Bounds on the lowest ²Σ⁺ and ⁴Σ⁺ levels of BeHeH⁴⁺ (line with spacings R and 3R/2, R = 1 bohr)

Three electrons move in the continuum around fixed nuclei: Be, H and He lie on a line in that order, with spacings R and 3R/2, where R = 1. In atomic units Ĥ = h₁ + h₂ + h₃ + 1/r₁₂ + 1/r₁₃ + 1/r₂₃, with h = −∇²/2 − 4/r_Be − 1/r_H − 2/r_He. Energies omit the nuclear repulsion, 4/1 + 2/1.5 + 8/2.5 ≈ 8.533. The point group is C∞v, of whose rotations about the z axis only multiples of 45° are used to sort the states. In each of the sectors ²Σ⁺ (totally symmetric) and ⁴Σ⁺, the levels are E₀ ≤ E₁ ≤ …, with each multiplet counted once. Enclose E₀.

Bounds are rounded outwards (lower ones and ρ down, upper ones up). Percentage gaps come from the printed numbers.

The simplest bound unites the centres. With the hydrogen-like g_A = −∇²/2 − 7/r_A, h = (4/7)g_Be + (1/7)g_H + (2/7)g_He, so dropping the repulsion and filling each g's shells gives at least −55.125 for doublets (1s² 2s) and −36.75 for quartets (1s 2s 2p). The states of h below −1.6 are counted by the eigenvalues above 1 of its Birman–Schwinger kernel. Expanding that in 1518 Sturmians, with a bound on the rest, shows that eigenvalue number 19 is at most 0.954, so there are only 18: 8×σ + 4×π + δ. Gaussian orbitals |i⟩ approximate those, and 5×σ + 2×π more allow for correlation. Bounds on their residuals prove h ≥ Σ eᵢ|i⟩⟨i| − 1.6(1 − P), where P projects on all 27. These are the main ones used below, with their radius about the centre of charge, their mean inverse distance from each kind of centre (which shows where they sit) and their e:

orbital | √⟨r²⟩ | ⟨1/r_Be⟩ | ⟨1/r_H⟩ | ⟨1/r_He⟩ | e
1σ | 0.939 | 3.98 | 1.03 | 0.40 | −9.818
2σ | 1.16 | 0.87 | 1.46 | 1.04 | −4.766
3σ | 1.58 | 0.73 | 1.01 | 1.65 | −3.970
1π | 1.37 | 1.06 | 0.85 | 0.43 | −3.581
4σ | 1.9 | 1.07 | 0.60 | 0.34 | −3.196
5σ | 2.2 | 0.58 | 0.71 | 0.48 | −2.263
1δ | 2.2 | 0.55 | 0.55 | 0.39 | −2.058

Without repulsion a configuration has its bare energy, the sum of its e. Bazley's projection restores part of the repulsion: by Cauchy–Schwarz, 1/r₁₂ is at least the operator that is (Q r₁₂ Q)⁻¹ on a set Q of orbital pairs and 0 elsewhere. One use of it is to split Ĥ into pairs, as half the sum of hᵢ + hⱼ + 2/rᵢⱼ. Each term is then above −13.402 (³Σ⁺) as a triplet and −15.567 (¹Σ⁺) as a singlet. That gives (3/4)(−13.402 − 15.567) ≥ −21.727 for doublets, which have on average 3/2 pairs of each kind, and (3/2)(−13.402) ≥ −20.103 for quartets, whose three pairs are all triplets. With the three projected repulsions kept together, a state with an electron outside P is only known to lie above the other two electrons' bound plus that electron's −1.6. That is a ceiling on the bounds, at −17.514 − 1.6 = −19.114 for doublets and −13.928 − 1.6 = −15.528 for quartets. With all pairs in Q, the sectors with the lowest bounds are:

sector | lowest configuration | bare | configurations | E₀ ≥
²Σ⁺ | (1σ)² 2σ | −9.818 − 9.818 − 4.766 = −24.402 | 1245 | −21.085
²Π | (1σ)² 1π | −9.818 − 9.818 − 3.581 = −23.217 | 1398 | −19.489
²Δ | (1σ)² 1δ | −9.818 − 9.818 − 2.058 = −21.694 | 710 | ceiling
⁴Σ⁺ | 1σ 2σ 3σ | −9.818 − 4.766 − 3.970 = −18.554 | 496 | −16.646
⁴Π | 1σ 2σ 1π | −9.818 − 4.766 − 3.581 = −18.165 | 642 | −16.145
⁴Σ⁻ | 1σ (1π)² | −9.818 − 3.581 − 3.581 = −16.980 | 301 | ceiling
⁴Δ | 1σ 2σ 1δ | −9.818 − 4.766 − 2.058 = −16.642 | 309 | ceiling

The next bare energies in ²Σ⁺ are (1σ)² 3σ at −23.606, (1σ)² 4σ at −22.832 and (1σ)² 5σ at −21.899. The next bare energies in ⁴Σ⁺ are 1σ 2σ 4σ at −17.780, 1σ 3σ 4σ at −16.984 and 1σ 2σ 5σ at −16.847. With Q limited to pairs of the lowest orbitals (23 s in all), the ceiling and the first two levels' bounds are:

orbitals | ²Σ⁺ ceiling | E₀ ≥ | E₁ ≥ | ⁴Σ⁺ ceiling | E₀ ≥ | E₁ ≥
2 | −19.400 | −21.771 | −21.320 | −15.569 | −17.940 | −17.166
3 | −19.384 | −21.376 | −20.981 | −15.551 | −17.148 | −16.795
5 | −19.379 | −21.371 | −20.976 | −15.551 | −17.148 | −16.795
8 | −19.343 | −21.334 | −20.383 | −15.547 | −16.785 | −16.211
12 | −19.331 | −21.316 | −20.337 | −15.543 | −16.730 | −16.022
18 | −19.320 | −21.304 | −20.317 | −15.542 | −16.720 | −16.003
22 | −19.284 | −21.259 | −20.241 | −15.534 | −16.678 | −15.989
27 | −19.114 | −21.085 | −20.041 | −15.528 | −16.646 | −15.948

For a normalized ψ of K symmetrized correlated Gaussians, λ = ⟨Ĥ⟩ is an upper bound and r = (Ĥ − λ)ψ is the residual. If λ < ρ ≤ E₁, then (Ĥ − E₀)(Ĥ − ρ) ≥ 0, which gives Temple's E₀ ≥ λ − ‖r‖²/(ρ − λ). Even with half its kinetic energy, h is certified to stay above −19.9. So with T the electrons' kinetic energy and any s > 0, Ĥ + c ≥ (T + s)/2 for c = 59.7 + s/2. Dividing the product by Ĥ + c discounts the residual's short wavelengths, and gives the weighted bound E₀ ≥ λ − μ(ρ + c)/(ρ − λ) for a certified μ ≥ 2⟨r|(T + s)⁻¹|r⟩. Both norms are rounded up far enough to cover the rounding of λ.

²Σ⁺ has ρ = −20.041, s = 20 and c = 69.7:

K | λ | ‖r‖² | μ | Temple's bound | weighted bound | seconds
4 | −20.588 | 87.4 | 0.358 | −180.4 | −53.089 | 0.1
8 | −20.742 | 70.6 | 0.189 | −121.5 | −34.131 | 0.3
16 | −20.826 | 39.0 | 0.0567 | −70.6 | −24.413 | 0.7
32 | −20.855 | 25.3 | 0.0198 | −52.0 | −22.063 | 2.1
64 | −20.864 | 13.9 | 0.00453 | −37.8 | −21.138 | 8.5
128 | −20.8659 | 6.38 | 0.000954 | −28.61 | −20.9234 | 30
256 | −20.8663 | 3.13 | 0.000169 | −24.66 | −20.8765 | 110

In the last row ρ − λ = 0.8253, so the weighted bound subtracts 0.000169·49.659/0.8253 ≤ 0.0102.

⁴Σ⁺ has ρ = −15.948, s = 20 and c = 69.7:

K | λ | ‖r‖² | μ | Temple's bound | weighted bound | seconds
4 | −16.273 | 61.7 | 0.297 | −206.2 | −65.395 | 0.1
8 | −16.451 | 46.8 | 0.194 | −109.5 | −37.183 | 0.3
16 | −16.554 | 31.8 | 0.0770 | −69.1 | −23.384 | 0.9
32 | −16.598 | 21.9 | 0.0284 | −50.3 | −18.947 | 2.5
64 | −16.612 | 12.5 | 0.00897 | −35.5 | −17.339 | 7.9
128 | −16.616 | 6.02 | 0.00192 | −25.63 | −16.771 | 26
256 | −16.6172 | 3.68 | 0.000416 | −22.12 | −16.6507 | 100

In the last row ρ − λ = 0.6692, so the weighted bound subtracts 0.000416·53.752/0.6692 ≤ 0.0335.

Here are the lower bounds together. In brackets is each one's gap to the best upper bound, relative to the ionization energy (the ion's ground energy, from a separate trial function, less this level's upper bound: −17.303 + 20.866 = 3.563 for ²Σ⁺) and the mean electron repulsion (1.877 for ⁴Σ⁺).

method | ²Σ⁺ | ⁴Σ⁺
united centres | −55.125 (962%) | −36.75 (1073%)
bare | −24.402 (99%) | −18.554 (103%)
pairs | −21.727 (24%) | −20.103 (186%)
Bazley, 27 orbitals | −21.085 (6.1%) | −16.646 (1.5%)
Temple | −24.66 (106%) | −22.12 (293%)
weighted | −20.8765 (0.29%) | −16.6507 (1.8%)
E₀ ∈ | [−20.8765, −20.8663] | [−16.646, −16.6172]

⁴Σ⁺ − ²Σ⁺ is in [4.2203, 4.2593], and the first row whose bound on ⁴Σ⁺ proves that order is "bare". Adding at least 8.533 for the centres puts ²Σ⁺ above −12.344, at least 3.253 above separated ground-state Be²⁺ + He⁺ + H⁺ (at most −(4 − 5/16)² − 2 ≤ −15.597, by a screened 1s² trial function). Adding at least 8.533 for the centres puts ⁴Σ⁺ above −8.113, at least 2.387 above separated ground-state Be³⁺ + He⁺ + H (−8 − 2 − 1/2 = −10.5). The lowest doublet is ²Σ⁺, as the same methods give ²Π ≥ −19.489 and at least −19.114 in every other sector. The lowest quartet is ⁴Σ⁺, as the same methods give ⁴Π ≥ −16.145 and at least −15.528 in every other sector. The last trial functions have these means, which are not bounds (Σ runs over the electrons or their pairs, and equivalent centres are averaged):

state | kinetic energy | r₁₂ | Σ1/rᵢⱼ | Σ1/r_Be | Σ1/r_H | Σ1/r_He
²Σ⁺ | 15.523 | 1.74 | 3.154 | 7.844 | 2.944 | 2.612
⁴Σ⁺ | 12.879 | 1.95 | 1.877 | 5.453 | 3.336 | 3.112